How a Zeeman field on C6 polarizes the rest of boratabenzene

Boratabenzene, C₅H₆B⁻, is the planar ring BH–CH–CH–CH–CH–CH, numbered 1 to 6 in that order. The ring atoms lie on a circle in the yz plane, with z pointing from its centre to B1 and numbers increasing from +z towards +y, and outside bonds are radial. Its bonds, and their symmetric copies, are B1–C2 = 1.52, C2–C3 = 1.40, C3–C4 = 1.41, B–H = 1.19 and C–H = 1.09 Å. Ĥ is the Coulomb Hamiltonian of 6 π electrons (36 more are frozen) in 6 orbitals: π₁² π₂² π₃² of Hartree–Fock (RHF) in cc-pVDZ, and the 3 virtual π combinations closest to the STO-3G space. Its rounded integrals define a finite-basis problem, not the continuum one. Energies are in Eh, with totals counted from E(RHF) = −217.524 Eh. The Fock levels are π₁ −0.270 (28% on C4), π₂ −0.132 (26% each on C3 and C5), π₃ −0.067 (32% on C4), π₄ 0.456 (26% each on C2 and C6), π₅ 0.481 (41% on B1) and π₆ 0.682 (29% on B1). Percentages are uncertified weights of orbitals on atoms and, below, of vectors in excitations i → a of the RHF determinant (only the largest are listed).

ψ is the lowest of 95 ¹A₁ states (in C₂v), with energy E₀. Let O_b be the π spin S_z on atom b, in Löwdin-orthogonalized projections of the valence STO-3G functions. Adding −εO_a to Ĥ, where a is C6, changes ⟨O_b⟩ by εR_b to first order. Bound R_b, first when b is C4. Bounds are rounded outwards. Widths are taken from the printed bounds; other table entries, intermediate steps and diagnostics use unrounded values.

As an exception, the self-response's ratio to the uncoupled one comes from the printed numbers. Its range is rounded outwards.

R_b = 2⟨f|K⁻¹|g⟩, where K = Ĥ − E₀, and f and g are O_aψ and O_bψ, both triplets. An untimed diagonalization, then verified, supplies ψ and the gap in K ⪰ Δ for each symmetry in which f has a part:
symmetry | states | lowest state | Δ | f consists of | ‖f‖ | ‖g‖ | ⟨f, g⟩
³A₁ | 93 | 50% π₃ → π₅ | 0.213 | 50% π₂ → π₄ and 24% π₃ → π₆ | 0.2812 | 0.3872 | 0.0095
³B₂ | 96 | 83% π₃ → π₄ | 0.240 | 39% π₃ → π₄ and 30% π₂ → π₆ | 0.2725 | 0 | 0

For any x and y, with residuals r = f − Kx and s = g − Ky, J = ⟨f, y⟩ + ⟨x, s⟩ is off by ⟨r|K⁻¹|s⟩. As ‖2K⁻¹ − 1/Δ‖ ≤ 1/Δ, R_b lies in 2J + (⟨r, s⟩ ± ‖r‖‖s‖)/Δ, summed over symmetries (Barnsley–Robinson). With x = y = 0 this is (0.009514 ± 0.2812×0.3872)/0.213 ≈ [−0.47, 0.56]. Taking x = f/ω, with f's mean excitation energy ω = 0.286 and 0.302, and y likewise, gives 0.1450 + (0.006904 ± 0.1189×0.1516)/0.213 ≈ [0.09, 0.27]. Later rows make J stationary in larger spaces: the span of O_cψ over all atoms c, or excitations of the determinant. Widths are relative to the uncertified R_b = 0.183.
x and y | dimension | ms | 2J | centre shift | ± | R_b | relative width | R_a
x = y = 0 | 0 | 1 | 0 | 0.045 | 0.511 | [−0.47, 0.56] | 563% | [0.00, 1.37]
x ∝ f, y ∝ g | 2 | 1 | 0.145 | 0.032 | 0.085 | [0.09, 0.27] | 98% | [1.04, 1.25]
span of all O_cψ | 5 | 2 | 0.136 | 0.057 | 0.08 | [0.11, 0.28] | 93% | [1.06, 1.26]
singles | 9 | 1 | 0.146 | 0.098 | 0.336 | [−0.10, 0.58] | 372% | [0.91, 1.77]
up to doubles | 54 | 1 | 0.117 | 0.134 | 0.294 | [−0.05, 0.55] | 328% | [0.98, 1.71]
up to triples | 135 | 2 | 0.1825 | 0.0048 | 0.0181 | [0.169, 0.206] | 20% | [1.137, 1.182]
up to quadruples | 180 | 2 | 0.1818 | 0.007 | 0.0095 | [0.179, 0.199] | 11% | [1.140, 1.162]

Pooling the symmetries, with one gap and total norms, would make the doubles' interval 1.3 times as wide. The 5 vectors made from the correlated ψ give an interval 3.5 times narrower than the 54 excitations of the determinant.

For all atoms, beside the uncertified sum over uncoupled RHF orbitals:
b | bonds from C6 | ⟨f, g⟩ | uncoupled | x ∝ f, y ∝ g | span of all O_cψ | up to quadruples | first of all the trial spaces to fix the sign
C6 | 0 | 0.1533 | 0.378 | [1.04, 1.25] | [1.06, 1.26] | [1.140, 1.162] | x ∝ f, y ∝ g
B1 | 1 | −0.0616 | −0.123 | [−0.53, −0.37] | [−0.54, −0.39] | [−0.469, −0.447] | x ∝ f, y ∝ g
C5 | 1 | −0.0856 | −0.172 | [−0.76, −0.56] | [−0.76, −0.57] | [−0.671, −0.650] | x ∝ f, y ∝ g
C2 | 2 | 0.0048 | −0.018 | [−0.01, 0.20] | [0.00, 0.20] | [0.084, 0.106] | up to triples
C4 | 2 | 0.0095 | −0.007 | [0.09, 0.27] | [0.11, 0.28] | [0.179, 0.199] | x ∝ f, y ∝ g
C3 | 3 | −0.0204 | −0.058 | [−0.41, −0.21] | [−0.42, −0.23] | [−0.326, −0.306] | x ∝ f, y ∝ g

The signs provably alternate with the number of bonds. The uncoupled estimate has the wrong sign at C2 and C4. By the best bounds on R_a, the self-response is 3.01 to 3.08 times the uncoupled one.